Weighted clusters for the spin-1/2 Heisenberg model in a field on the line graph of the hyperhoneycomb lattice, J = (1, 1), h = 1.5

Spins 1/2 sit on the infinite line graph of the hyperhoneycomb lattice (a site on each of its bonds, with two sites joined if those bonds meet). Its 3D cell has six sites (A1 to A4, B1, B2), and B2(0,−1,0) is B2 shifted by (0,−1,0) cells. Each cell's twelve bonds form two symmetry classes:
class 1, J₁ = 1: A1–B1, A1–B2, A2–B1, A2–B2(0,−1,0), A3–B1, A3–B2(1,0,−1), A4–B1, A4–B2(0,0,−1) (making a connected net)
class 2, J₂ = 1: A1–A2, A1–A2(0,1,0), A3–A4, A3–A4(1,0,0) (making chains)
H = Σ J Sᵢ·Sⱼ − h Σ Sᶻᵢ counts each bond once, with h = 1.5 and ħ = 1. Bound the ground-state energy per site, e.

Bounds are rounded outwards (lower ones down, upper ones up), and a tiny safety margin can shift even round values. Unless stated otherwise, gaps and percentages come from the printed numbers.

Let c₁, c₂ be the means of ⟨S·S⟩ over each class and m(A), m(B) those of ⟨Sᶻ⟩ over each letter's sites. Then e = (4/3)c₁ + (2/3)c₂ − m(A) − 0.5 m(B). Let each bond take the field 0.375 |J| from an A site and 0.375 |J| from a B site. One bond splits by its total Sᶻ, with levels −0.75, 0.25, −0.125, 0.625. Term by term, e ≥ −2 × 0.75 = −1.5000.

Any state bounds e from above. These repeat a unit along the given cell vectors, perhaps with commuting or disjoint gates on top, so that interval arithmetic can evaluate them on the infinite lattice.
optimized unit | repeated by | e ≤
six unentangled spins | (1,0,0) (0,1,0) (0,0,1) | −0.4375 + 10⁻⁶
six spins with 12 commuting gates exp(−iθSᶻSᶻ), one a bond, in local axes | (1,0,0) (0,1,0) (0,0,1) | −0.5637
one 12-site cluster | (1,0,0) (0,2,0) (0,1,−1) | −0.5474
one 12-site cluster joined by three 4-site gates | (1,0,0) (0,2,0) (0,1,−1) | −0.5865

For Anderson's cluster bound, spread one cell's total couplings, 8 for c₁, 4 for c₂, −6 for m(A) and −3 for m(B), over the matching terms in a cluster, to make an operator W. Averaged over its symmetry copies, ⟨W⟩ = 6e in the ground state, so e ≥ λ/6 for its lowest eigenvalue λ. The weights can be tuned, and other terms added with weights that cancel over equivalent places, since neither changes that average. These are six of 50 clusters tried with tuned weights, each the best trade-off of bound and simplicity in its size range, except IV, picked as a weaker contrast:
I, A1 with its four neighbours: A1, B1, B2, A2, A2(0,1,0)
II, B1 with its four neighbours and two further sites: B1, A1, A2, A3, A4, A2(0,1,0), B2
III, a triangle with its six neighbours: A1, A2, B1, B2, B2(0,−1,0), A1(0,−1,0), A2(0,1,0), A3, A4
IV, B1 with its four neighbours and four further sites: B1, A1, A2, A3, A4, B2, B2(0,−1,0), B2(0,0,−1), B2(1,0,−1)
V, B1 with its four neighbours and seven further sites: B1, A1, A2, A3, A4, A2(0,1,0), B2, A1(0,−1,0), A3(−1,0,0), A4(1,0,0), B2(0,0,−1), B2(1,0,−1)
VI, B1 with its four neighbours and eight further sites: B1, A1, A2, A3, A4, A1(0,−1,0), A2(0,1,0), A3(−1,0,0), A4(1,0,0), B2, B2(0,−1,0), B2(0,0,−1), B2(1,0,−1)

The table has certified lower bounds on e, with the number of free weights in brackets. The gap is from a row's best bound to the best trial state's energy, relative to that energy's magnitude, 0.5865.
cluster | sites | bonds by class | equal weights | tuned weights | added pair terms | added three-site terms | gap | seconds
I | 5 | 4+2 | −0.7600 | −0.6848 (2) | −0.6848 (4) | −0.6848 (5) | 17% | 0.1
II | 7 | 6+3 | −0.7346 | −0.6517 (10) | −0.6462 (26) | −0.6423 (60) | 9.5% | 1
III | 9 | 8+4 | −0.6891 | −0.6375 (8) | −0.6259 (20) | −0.6242 (45) | 6.4% | 3
IV | 9 | 8+2 | −0.7978 | −0.7501 (2) | −0.7501 (4) | −0.7501 (5) | 28% | 1
V | 12 | 10+6 | −0.7164 | −0.6329 (17) | −0.6253 (73) | not run | 6.6% | 23
VI | 13 | 12+6 | −0.6963 | −0.6298 (5) | −0.6233 (13) | not run | 6.3% | 6
On VI, tuned weights close 61% of the gap from −0.6963 and added pair terms 5.9%. The 7 sites of II beat the 9 of IV by 0.1078.

Number the sites of VI from 1 to 13. Each row's terms share its weight evenly.
for | terms | equal weight | mean in a ground state of that W | tuned weight
c₁ | 1–2, 1–3, 1–4, 1–5 | 8/3 | −0.164 | 5.58
c₁ | 2–10, 3–11, 4–13, 5–12 | 8/3 | −0.636 | 1.66
c₁ | 6–11, 7–10, 8–12, 9–13 | 8/3 | 0.036 | 0.76
c₂ | 2–3, 4–5 | 4/3 | −0.172 | 2.32
c₂ | 2–7, 3–6, 4–9, 5–8 | 8/3 | −0.053 | 1.68
m(A) | 2, 3, 4, 5 | −3 | −0.045 | −5.09
m(A) | 6, 7, 8, 9 | −3 | 0.490 | −0.91
m(B) | 1 | −0.6 | 0.360 | −2.11
m(B) | 10, 11, 12, 13 | −2.4 | 0.090 | −0.89
Equal weights let c₁ be −0.636 on 2–10 but 0.036 on the equivalent 6–11. Tuning gives these two terms the weights 0.42 and 0.19, and both means become −0.171 in a mixture of the tuned W's lowest states. For total Sᶻ = 1/2, 3/2, 5/2, 7/2, 9/2, W's lowest levels are −3.6288, −3.7772, −3.7787, −3.7239, −3.6637, and no other sector goes below the least of them. With these rounded weights, interval Cholesky factorization proves W ≥ −3.7788, so e ≥ −0.6298.

That optimum still tells apart operators that the lattice makes equivalent. Added terms equalize the sets (a), (b) and (c) in turn, each the best of up to four tried, using four of the eight further free weights.
set | added terms | mean just before its turn | weight
(a) | Sᶻ₁Sᶻ₂, Sᶻ₁Sᶻ₃, Sᶻ₁Sᶻ₄, Sᶻ₁Sᶻ₅ | −0.043 | 4.585
(a) | Sᶻ₂Sᶻ₁₀, Sᶻ₃Sᶻ₁₁, Sᶻ₄Sᶻ₁₃, Sᶻ₅Sᶻ₁₂ | −0.044 | −2.886
(a) | Sᶻ₆Sᶻ₁₁, Sᶻ₇Sᶻ₁₀, Sᶻ₈Sᶻ₁₂, Sᶻ₉Sᶻ₁₃ | −0.064 | −1.699
(b) | Sᶻ₂Sᶻ₃, Sᶻ₄Sᶻ₅ | −0.057 | 3.274
(b) | Sᶻ₂Sᶻ₇, Sᶻ₄Sᶻ₉, Sᶻ₃Sᶻ₆, Sᶻ₅Sᶻ₈ | −0.068 | −3.274
(c) | Sᶻ₁Sᶻ₆, Sᶻ₁Sᶻ₇, Sᶻ₁Sᶻ₈, Sᶻ₁Sᶻ₉ | 0.050 | −0.173
(c) | Sᶻ₂Sᶻ₁₁, Sᶻ₃Sᶻ₁₀, Sᶻ₄Sᶻ₁₂, Sᶻ₅Sᶻ₁₃ | 0.074 | 0.173
The nine earlier weights are now 3.828, 2.781, 1.391, 1.13, 2.87, −5.828, −0.172, −2.703, −0.297. With this rounding, W ≥ −3.7400, so e ≥ −0.6234, a gain of 0.0064. With unrounded weights, the three steps bring 46%, 48% and 6% of the gain. The table's −0.6233 comes from a separate certificate, with all 13 free weights tuned to seven decimals.

The best lower bound is the table's entry for VI with added pair terms, whose certificate isn't printed. So −0.6233 ≤ e ≤ −0.5865, which is 0.1490 to 0.1858 below the unentangled state's −0.4375. Diagonalizing 12 sites with periods (1,1,0) (1,0,−1) (1,−1,0) gives an uncertified −0.6141.
uncertified mean | optimum of cluster VI | best trial state | difference × coefficient in e
c₁ | −0.1699 | −0.2108 | −0.0545
c₂ | −0.1727 | −0.0789 | 0.0625
m(A) | 0.1861 | 0.2232 | −0.0371
m(B) | 0.1910 | 0.0594 | 0.0658
The last column adds up to 0.0367, which differs from cluster VI's gap of 0.0368 owing to rounding.

Retuning cluster V, without added terms, at other values of h gives these bounds, beside its uncertified means:
h | e ≥ | c₁ | c₂ | m(A) | m(B)
0 | −0.4683 | −0.23 | −0.23 | 0.00 | 0.00
0.5 | −0.4870 | −0.21 | −0.25 | 0.05 | 0.13
1 | −0.5473 | −0.19 | −0.20 | 0.15 | 0.18
2 | −0.7296 | −0.14 | −0.17 | 0.21 | 0.23
2.5 | −0.8538 | −0.07 | −0.08 | 0.28 | 0.28
3.5 | −1.2501 | 0.25 | 0.25 | 0.50 | 0.50
Used as a trial state at another h, the original ground state has energy e + (−(2/3)m(A) − (1/3)m(B))(h − 1.5), which can't be below that row's bound. Since e ≤ −0.5865, h = 2.5 gives (2/3)m(A) + (1/3)m(B) ≤ (−0.8538 + 0.5865)/(−1) ≤ 0.268 and h = 0.5 gives (2/3)m(A) + (1/3)m(B) ≥ (−0.4870 + 0.5865)/1 ≥ 0.099.